Proving Temple's hypothesis for ¹A₁, ³B₂ and ³A₁ in H₅³⁺ (fan of three triangles, R = 3 bohr)

Two electrons move in the continuum around fixed nuclei: H(2), H(3), H(4) and H(5) follow each other at steps of 60° on a circle of radius R about H(1), where R = 3. In atomic units Ĥ = h₁ + h₂ + 1/r₁₂, with h = −∇²/2 − 1/r_H(1) − 1/r_H(2) − 1/r_H(3) − 1/r_H(4) − 1/r_H(5). Energies omit the nuclear repulsion, 7·1/3 + 2·1/5.196 + 1/6 ≈ 2.885. The point group is C2v, with H(1) at (0, 0, −1.04), H(2) at (0, 3.00, −1.04) and H(3) at (0, 1.50, 1.56) and the others placed by symmetry. In each of the sectors ¹A₁ (totally symmetric), ³B₂ (transforming like y) and ³A₁, the levels are E₀ ≤ E₁ ≤ …, with each multiplet counted once. How much repulsion must a bound on E₁ keep for Temple's inequality to bound E₀?

Bounds are rounded outwards (lower ones and ρ down, upper ones up). Gaps and widths come from the printed numbers, and the gaps are rounded up.

For a normalized ψ of K symmetrized correlated Gaussians, λ = ⟨Ĥ⟩ is an upper bound and r = (Ĥ − λ)ψ is the residual. If λ < ρ ≤ E₁, then (Ĥ − E₀)(Ĥ − ρ) ≥ 0, which gives Temple's E₀ ≥ λ − ‖r‖²/(ρ − λ). Even with half its kinetic energy, h is certified to stay above −2.7. So with T the electrons' kinetic energy and any s > 0, Ĥ + c ≥ (T + s)/2 for c = 5.4 + s/2. Dividing the product by Ĥ + c discounts the residual's short wavelengths, and gives the weighted bound E₀ ≥ λ − μ(ρ + c)/(ρ − λ) for a certified μ ≥ 2⟨r|(T + s)⁻¹|r⟩. Both norms are rounded up far enough to cover the rounding of λ.

The states of h below −0.541 are counted by the eigenvalues above 1 of its Birman–Schwinger kernel. Expanding that in 1425 Sturmians, with a bound on the rest, shows that eigenvalue number 31 is at most 0.989, so there are only 30: 13×a₁ + 8×b₂ + 6×b₁ + 3×a₂. Gaussian orbitals |i⟩ approximate those, and 4×a₁ + 2×b₂ + a₂ + b₁ more allow for correlation. Bounds on their residuals prove h ≥ Σ eᵢ|i⟩⟨i| − 0.541(1 − P), where P projects on all 38. These are the main ones used below, with their radius about the centre of charge, their mean inverse distance from each kind of centre (which shows where they sit) and their e:

orbital | √⟨r²⟩ | ⟨1/r_H(1)⟩ | ⟨1/r_H(2)⟩ | ⟨1/r_H(3)⟩ | e
1a₁ | 1.93 | 0.75 | 0.33 | 0.49 | −1.9413
1b₂ | 2.72 | 0.38 | 0.43 | 0.52 | −1.6633
2a₁ | 2.32 | 0.67 | 0.30 | 0.57 | −1.6183
3a₁ | 3.21 | 0.47 | 0.60 | 0.29 | −1.4315
2b₂ | 3.1 | 0.34 | 0.47 | 0.53 | −1.3957
4a₁ | 3.4 | 0.41 | 0.27 | 0.34 | −1.0332
3b₂ | 3.7 | 0.39 | 0.35 | 0.30 | −0.9507
6a₁ | 3.8 | 0.29 | 0.30 | 0.35 | −0.9210
8a₁ | 5.3 | 0.26 | 0.27 | 0.22 | −0.7446
6b₂ | 5.3 | 0.22 | 0.23 | 0.25 | −0.6931

Without repulsion a configuration has its bare energy, the sum of its e. A state with an electron outside P is only known to lie above −1.9413 − 0.541 = −2.4823, a ceiling on every bound from these orbitals. Bazley's projection restores part of the repulsion: by Cauchy–Schwarz, 1/r₁₂ is at least the operator that is (Q r₁₂ Q)⁻¹ on a set Q of configurations and 0 elsewhere, so that replacement lowers every level. A bound is set either by an eigenvalue of the matrix inside Q or by something left outside. Q starts from the lowest two configurations. Each later step adds the lowest one outside if that holds the bound down, and otherwise the one that gains most at that step. The first few give a certificate: with their bare energies D on a diagonal and a rounded matrix M ≥ Q r₁₂ Q, completing squares in D + M⁻¹ − x leaves as many negative ones as there are eigenvalues below x. That is done with the exact M⁻¹ and shown rounded, without terms under 0.0005, and rounding M and x can leave it a little below the table's row for the same configurations. The conclusions use each table's last row, and not these short certificates. Each table also shows how far below λ the two bounds on E₀ fall with that ρ, rounded up.

¹A₁ has 17·18/2 (a₁⊗a₁) + 10·11/2 (b₂⊗b₂) + 7·8/2 (b₁⊗b₁) + 4·5/2 (a₂⊗a₂) = 246 configurations. With K = 256 (69 s), λ = −3.441157, ‖r‖² = 0.0168, s = 1, c = 5.9 and μ = 1.65×10⁻⁵.

added to Q | its bare energy | ρ set by | ρ | ρ − λ | Temple gap | weighted gap
nothing |  | 1a₁ 2a₁ | −3.560 | −0.118843 | no bound | no bound
(1a₁)² | −1.9413 − 1.9413 = −3.8826 | Q's matrix | −3.482 | −0.040843 | no bound | no bound
1a₁ 2a₁ | −1.9413 − 1.6183 = −3.5596 | 1a₁ 3a₁ | −3.373 | 0.068157 | 0.247 | 0.000612
1a₁ 3a₁ | −1.9413 − 1.4315 = −3.3728 | (1b₂)² | −3.327 | 0.114157 | 0.148 | 0.000372
(1b₂)² | −1.6633 − 1.6633 = −3.3266 | (2a₁)² | −3.237 | 0.204157 | 0.0823 | 0.000216
(2a₁)² | −1.6183 − 1.6183 = −3.2366 | Q's matrix | −3.129 | 0.312157 | 0.0539 | 0.000147
1b₂ 2b₂ | −1.6633 − 1.3957 = −3.0590 | Q's matrix | −3.125 | 0.316157 | 0.0532 | 0.000145
all 246 |  | Q's matrix | −3.108 | 0.333157 | 0.0505 | 0.000139

In this order it takes two configurations to lift ρ above λ. For the first three, with x = −3.13:

rows of M | rows of M⁻¹, to four decimals | diagonal of D + M⁻¹ − x
2.50  −0.20  −0.53 | 0.4176  0.0419  0.0673 | −0.3350
−0.20  2.28  −0.18 | 0.0419  0.4447  0.0301 | 0.0151
−0.53  −0.18  3.40 | 0.0673  0.0301  0.3062 | 0.0634

The quadratic form is about −0.335(v₁ − 0.125v₂ − 0.201v₃)² + 0.0769(v₃ + 0.501v₂)² + 0.0010v₂². Outside Q nothing is below (1b₂)² at −3.3266, so E₁ ≥ −3.3266.

³B₂ has 17·10 (a₁⊗b₂) + 7·4 (b₁⊗a₂) = 198 configurations. With K = 256 (69 s), λ = −3.304500, ‖r‖² = 0.0171, s = 1, c = 5.9 and μ = 1.30×10⁻⁵.

added to Q | its bare energy | ρ set by | ρ | ρ − λ | Temple gap | weighted gap
nothing |  | 1a₁ 2b₂ | −3.337 | −0.032500 | no bound | no bound
1a₁ 1b₂ | −1.9413 − 1.6633 = −3.6046 | Q's matrix | −3.327 | −0.022500 | no bound | no bound
1a₁ 2b₂ | −1.9413 − 1.3957 = −3.3370 | 1b₂ 2a₁ | −3.282 | 0.022500 | 0.760 | 0.001513
1b₂ 2a₁ | −1.6633 − 1.6183 = −3.2816 | 1b₂ 3a₁ | −3.095 | 0.209500 | 0.0817 | 0.000175
1b₂ 3a₁ | −1.6633 − 1.4315 = −3.0948 | Q's matrix | −3.044 | 0.260500 | 0.0657 | 0.000143
1a₁ 6b₂ | −1.9413 − 0.6931 = −2.6344 | Q's matrix | −3.042 | 0.262500 | 0.0652 | 0.000142
1b₂ 6a₁ | −1.6633 − 0.9210 = −2.5843 | Q's matrix | −3.040 | 0.264500 | 0.0647 | 0.000141
all 198 |  | Q's matrix | −3.030 | 0.274500 | 0.0623 | 0.000136

In this order it takes two configurations to lift ρ above λ. For the first three, with x = −3.045:

rows of M | rows of M⁻¹, to four decimals | diagonal of D + M⁻¹ − x
3.61  −0.24  −0.14 | 0.2788  0.0195  0.0116 | −0.2808
−0.24  3.44  −0.03 | 0.0195  0.2921  0.0034 | 0.0001
−0.14  −0.03  3.41 | 0.0116  0.0034  0.2938 | 0.0572

The quadratic form is about −0.281(v₁ − 0.070v₂ − 0.041v₃)² + 0.0576(v₃ + 0.073v₂)² + 0.0011v₂². Outside Q nothing is below 1b₂ 3a₁ at −3.0948, so E₁ ≥ −3.0948.

³A₁ has 17·16/2 (a₁⊗a₁) + 10·9/2 (b₂⊗b₂) + 7·6/2 (b₁⊗b₁) + 4·3/2 (a₂⊗a₂) = 208 configurations. With K = 256 (66 s), λ = −3.227560, ‖r‖² = 0.0202, s = 1, c = 5.9 and μ = 1.49×10⁻⁵.

added to Q | its bare energy | ρ set by | ρ | ρ − λ | Temple gap | weighted gap
nothing |  | 1a₁ 3a₁ | −3.373 | −0.145440 | no bound | no bound
1a₁ 2a₁ | −1.9413 − 1.6183 = −3.5596 | Q's matrix | −3.254 | −0.026440 | no bound | no bound
1a₁ 3a₁ | −1.9413 − 1.4315 = −3.3728 | Q's matrix | −3.091 | 0.136560 | 0.148 | 0.000307
1a₁ 8a₁ | −1.9413 − 0.7446 = −2.6859 | Q's matrix | −3.087 | 0.140560 | 0.144 | 0.000299
1b₂ 3b₂ | −1.6633 − 0.9507 = −2.6140 | Q's matrix | −3.085 | 0.142560 | 0.142 | 0.000295
2a₁ 6a₁ | −1.6183 − 0.9210 = −2.5393 | Q's matrix | −3.084 | 0.143560 | 0.141 | 0.000293
3a₁ 4a₁ | −1.4315 − 1.0332 = −2.4647 | Q's matrix | −3.083 | 0.144560 | 0.140 | 0.000291
all 208 |  | Q's matrix | −3.077 | 0.150560 | 0.135 | 0.000280

In this order it takes two configurations to lift ρ above λ. For the first three, with x = −3.088:

rows of M | rows of M⁻¹, to four decimals | diagonal of D + M⁻¹ − x
3.28  −0.17  0.04 | 0.3056  0.0144  −0.0008 | −0.1660
−0.17  3.57  −0.57 | 0.0144  0.2857  0.0304 | 0.0009
0.04  −0.57  5.33 | −0.0008  0.0304  0.1909 | 0.5930

The quadratic form is about 0.593(v₃ − 0.001v₁ + 0.051v₂)² − 0.166(v₁ − 0.087v₂)² + 0.0006v₂². Outside Q nothing is below 1b₂ 2b₂ at −3.0590, so E₁ ≥ −3.088, against the table's −3.087.

Below, E₀ is enclosed by λ and the smallest gap. Separate Ritz calculations bound E₁ from above. The width of E₀'s enclosure is given relative to the ionization energy (the ion's ground energy, from a separate trial function, less this level's upper bound: −1.939 + 3.441 = 1.502 for ¹A₁, −1.939 + 3.304 = 1.365 for ³B₂, −1.939 + 3.227 = 1.288 for ³A₁).

sector | leading configurations of E₀ → E₁ (uncertified) | E₀ | width | E₁ | E₁ − E₀
¹A₁ | (1a₁)² (88%) → 1a₁ 2a₁ (52%) | [−3.441296, −3.441157] | 0.0093% | [−3.108, −3.090] | [0.333, 0.352]
³B₂ | 1a₁ 1b₂ (96%) → 1a₁ 2b₂ (94%) | [−3.304636, −3.304500] | 0.010% | [−3.03, −3.016] | [0.274, 0.289]
³A₁ | 1a₁ 2a₁ (96%) → 1a₁ 3a₁ (95%) | [−3.227840, −3.227560] | 0.022% | [−3.077, −3.066] | [0.150, 0.162]

The second Ritz value of ψ's Gaussians, −3.062 in ³A₁, is above E₁ and would be a false ρ. The lowest triplet is ³B₂, as the same methods give ³A₁ ≥ −3.227840, ³B₁ ≥ −2.8501 and ³A₂ ≥ −2.6591.